Stretching zero-point energy of trifluoromethanethiol

Consider the 5 bonds of trifluoromethanethiol (SMILES FC(F)(F)S), leaving out all other motion: 1 and 2 are C–F (1.338 Å, a = 2.15 Å⁻¹); 3 is C–S (1.824 Å, a = 1.62 Å⁻¹); 4 is C–F (1.334 Å, a = 2.12 Å⁻¹); 5 is S–H (1.353 Å, a = 1.73 Å⁻¹). With Δrᵢ a bond's extension and aᵢ its Morse parameter, let xᵢ = aᵢΔrᵢ ∈ ℝ, pᵢ = −i∂/∂xᵢ and yᵢ = 1 − exp(−xᵢ). Wilson's kinetic matrix and B3LYP/def2-SVP force constants, rounded and without couplings under 0.4%, give symmetric matrices g and f. In cm⁻¹, H = p·gp + y·fy, with

p·gp = 10.6(p₁² + p₂²) + 5.07p₃² + 10.3p₄² + 51.6p₅² − 3.8p₁p₂ − 3.7(p₁p₃ + p₂p₃) − 4(p₁p₄ + p₂p₄) − 3p₃p₄ − 0.19p₃p₅,
y·fy = 34100(y₁² + y₂²) + 30300y₃² + 36400y₄² + 34900y₅² + 9200y₁y₂ + 6800(y₁y₃ + y₂y₃) + 9000(y₁y₄ + y₂y₄) + 6600y₃y₄ − 330y₃y₅.

Bound its lowest eigenvalue E. All claims are about this model, not about experiment.

Bounds, including any figure marked "at least", are rounded outwards (lower ones down, upper ones up); within lower bounds, ε and d·η/2 are rounded up, and the bonds' energies down. The percentages below come from the printed numbers.

Uncoupled, each bond would be a Morse oscillator with energy √(gᵢᵢfᵢᵢ) − gᵢᵢ/4, in all 2·598.565 + 390.678 + 609.732 + 1329.054 = 3526.594. Since |2gᵢⱼpᵢpⱼ| ≤ ε(gᵢᵢpᵢ² + gⱼⱼpⱼ²) for ε = |gᵢⱼ|/√(gᵢᵢgⱼⱼ), and likewise for f, paying for the cross terms leaves the shares (0.375, 0.375, 0.28, 0.408, 0.994) of the gᵢᵢ and (0.631, 0.631, 0.682, 0.644, 0.994) of the fᵢᵢ. So E ≥ 2·291.46 + 170.92 + 312.81 + 1321.07 = 2387.72, and with one quantum in bond 3 the next level is at least 2727.43.

Completing a square with any vector field F(x) gives p·gp ≥ div F − F·g⁻¹F. Take F = N(y − η) for a matrix N with diagonal d, so that div F = Σdᵢ(1 − yᵢ), and put η = f⁻¹d/2. What remains is a quadratic form, and

E ≥ tr N − d·η/2 whenever f − Nᵀg⁻¹N ⪰ 0.

For N = diag(437.3, 437.3, 227.3, 453.8, 1337.4) that matrix has the pivots 10600, 9380, 12000, 892, 4.25, and E ≥ 2893.1 − 16.31. The choice N = √(gf) makes the matrix vanish. Its trace is half the sum of the harmonic frequencies 644.2, 1100.9, 1214.5, 1244.9, 2683.9, which before their rounding is at least 3444.18. It has d = (576.73, 576.73, 359.15, 589.62, 1341.95) and η = (0.00639, 0.00639, 0.00393, 0.00616, 0.0192), whose unrounded values give d·η/2 ≤ 19.12.

From above, take the product of exp(−bᵢ(1 − mᵢ)xᵢ + bᵢyᵢ), with b = (56.72, 56.72, 77.31, 59.45, 26.01) and means ⟨y⟩ = m = (0.00664, 0.00664, 0.00439, 0.00637, 0.0192). Its energy is 1754.75 (kinetic) + 1754.52 (variances) + 19.65 (m·fm). Ritz's method multiplies it by polynomials in y. Each distance below is to the best opposite bound, 3425.06 or 3425.41, relative to the anharmonic correction 19.12.

method | bound | distance | time
N diagonal | ≥ 2876.79 | 2870% | 30 ms
N on bonds that meet (19 entries) | ≥ 3425.06 | 1.8% | 30 ms
N full (25 entries) | ≥ 3425.06 | 1.8% | 10 ms
degree 0 (1 function) | ≤ 3529.0 | 544% | 30 ms
degree 2 (21 functions) | ≤ 3437.8 | 67% | 40 ms
degree 4 (126 functions) | ≤ 3427.1 | 11% | 50 ms
degree 6 (462 functions) | ≤ 3425.66 | 3.1% | 50 ms
degree 8 (1287 functions) | ≤ 3425.44 | 2.0% | 80 ms
degree 12 (6188 functions) | ≤ 3425.41 | 1.8% | 300 ms

Temple's inequality cannot start, since 2727.43 is 698 below the trial energy. So 3425.06 ≤ E ≤ 3425.41 for trifluoromethanethiol, and the uncoupled value is too high by at least 100.

Forcing some entries of N to zero, and maximizing its trace again, shows what the 5 kinds of pair with the largest |NᵢⱼNⱼᵢ| are worth; the loss is the fall in the lower bound. Couplings are relative to the geometric mean of the diagonal, and the correlation of the y's is the Ritz state's.

pairs | bonds | in g | in f | correlation | loss
(1,3) (2,3) | C–F, C–S | −0.252 | 0.106 | −0.176 | 150
(3,4) | C–S, C–F | −0.208 | 0.099 | −0.151 | 84
(1,4) (2,4) | C–F, C–F | −0.191 | 0.128 | −0.152 | 90
(1,2) | C–F, C–F | −0.179 | 0.135 | −0.150 | 48
(3,5) | C–S, S–H | −0.006 | −0.005 | −0.0004 | 0.66

For other masses, recalculate the full N, and the Ritz value at degree 12 with b and m adapted to the new g. A deuteron on bond 5 makes g₅₅ = 26.59 and 3052.69 ≤ E ≤ 3053.03.

Gaps and ratios use the printed bounds unless stated. Intermediate decimals and uncertified values are each rounded from full precision. The final lower bound is that of the full N, kept to eight decimals.